A donor with 49 nuclei, in a field

An electron spin 1/2 has H = 1000 Sᶻ + Σ A S·I (model values, MHz) with 1 × ²⁰⁹Bi (I = 9/2, A = 60), 24 × ²⁹Si (I = 1/2, A = 50) and 24 × ²⁹Si (I = 1/2, A = 40). Bound the lowest energy E at M = Sᶻ + Σ Iᶻ = −12, 0 and 9.

Bounds are rounded outwards (lower ones down, upper ones up), and the pieces' minima and the coefficients in Hψ/ψ are rounded down. Gains and percentages come from the printed bounds.

A star of bonds has no sign problem, so by Perron–Frobenius each group's total spin K is maximal in the lowest state, K = (9/2, 12, 12). Give each a piece A S·K + βSᶻ − μm, with m = Sᶻ + Kᶻ. These sum to H − μM if Σβ = 1000 + 2μ, and then E ≥ μM + the sum of their minima. Their lower Breit–Rabi levels are −A/4 − μm − ½√(A²(K+½)² + 2Aβm + β²), or AK/2 ± β/2 − μm in the stretched states m = ±(K+½). With μ = 0, β = (421, 322, 257) gives E ≥ −357.536 − 477.422 − 381.649 = −1216.607 at every M.

Barta's bound is E ≥ min Hψ/ψ for any ψ > 0, with the off-diagonal elements made negative. View a group as 2K qubits with n up, and take ψ = Π zⁿ. To the diagonal energy, flip-flops add −Σ|A|z(2K − n)/2 with the electron up, and −Σ|A|n/(2z) with it down.

M = −12. The basis state Sᶻ = −1/2, Kᶻ = (9/2, −4, −12) gives E ≤ −(1000 + 60×9/2 − 50×4 − 40×12)/2 = −295. With μ = −17 the minima are:
  A = 60, β = 168, at m = −1: −15 − 17 − ½√(300² − 20160 + 168²) ≥ −188.576
  A = 50, β = 406, at m = −9/2: −12.5 − 76.5 − ½√(625² − 182700 + 406²) ≥ −394.271
  A = 40, β = 392, at m = −13/2: −10 − 110.5 − ½√(500² − 203840 + 392²) ≥ −344.009
So E ≥ −188.576 − 394.271 − 344.009 + 204 = −722.856. With z = (1.19, 0.827, 0.568), Hψ/ψ is at least:
  electron up, Σn = 16: −1265.14 + 65.7n₁ + 45.675n₂ + 31.36n₃, least at (0, 0, 16): −763.38
  electron down, Σn = 17: 175 − 55.211n₁ − 55.23n₂ − 55.212n₃, least at (0, 17, 0): −763.91
So E ≥ −763.91 by Barta. Diagonalizing 260 states certifies [−677.48, −677.47], with ⟨Kᶻ⟩ ≈ (−1.16, −4.47, −6.20).

M = 0. The basis state Sᶻ = −1/2, Kᶻ = (9/2, 8, −12) gives E ≤ −(1000 + 60×9/2 + 50×8 − 40×12)/2 = −595. With μ = −14 the minima are:
  A = 60, β = 167, at m = 1: −15 + 14 − ½√(300² + 20040 + 167²) ≥ −186.694
  A = 50, β = 406, at m = −1/2: −12.5 − 7 − ½√(625² − 20300 + 406²) ≥ −385.274
  A = 40, β = 399, at m = −5/2: −10 − 35 − ½√(500² − 79800 + 399²) ≥ −331.968
So E ≥ −186.694 − 385.274 − 331.968 = −903.936. With z = (1.84, 1.84, 1.08), Hψ/ψ is at least:
  electron up, Σn = 28: −2294.2 + 85.2n₁ + 71n₂ + 41.6n₃, least at (0, 4, 24): −1011.8
  electron down, Σn = 29: 175 − 46.305n₁ − 38.587n₂ − 38.519n₃, least at (9, 20, 0): −1013.485
So E ≥ −1013.485 by Barta. Diagonalizing 450 states certifies [−865.20, −865.19], with ⟨Kᶻ⟩ ≈ (0.84, 0.82, −1.36).

M = 9. The basis state Sᶻ = −1/2, Kᶻ = (9/2, 12, −7) gives E ≤ −(1000 + 60×9/2 + 50×12 − 40×7)/2 = −795. With μ = −12 the minima are:
  A = 60, β = 149, at m = 1: −15 + 12 − ½√(300² + 17880 + 149²) ≥ −183.334
  A = 50, β = 406, at m = 7/2: −12.5 + 42 − ½√(625² + 142100 + 406²) ≥ −388.101
  A = 40, β = 421, at m = 3/2: −10 + 18 − ½√(500² + 50520 + 421²) ≥ −337.602
So E ≥ −183.334 − 388.101 − 337.602 − 108 = −1017.037. With z = (2.8, 3.5, 4.6), Hψ/ψ is at least:
  electron up, Σn = 37: −5239 + 114n₁ + 112.5n₂ + 112n₃, least at (0, 13, 24): −1088.5
  electron down, Σn = 38: 175 − 40.715n₁ − 32.143n₂ − 24.348n₃, least at (9, 24, 5): −1084.607
So E ≥ −1088.5 by Barta. Diagonalizing 320 states certifies [−981.745, −981.744], with ⟨Kᶻ⟩ ≈ (2.15, 4.61, 2.61).

Each bound's distance from the upper end of E's enclosure, relative to that end's gain below the basis state. The last two bounds optimize a log ψ that is quadratic in the n's:
M | gain | pieces | Barta | quadratic, lower | quadratic, upper
−12 | 382.47 | 12% | 23% | −677.60 (0.034%) | −677.47 (<0.01%)
0 | 270.19 | 14% | 55% | −865.65 (0.17%) | −865.19 (<0.01%)
9 | 186.744 | 19% | 57% | −982.72 (0.52%) | −981.743 (<0.01%)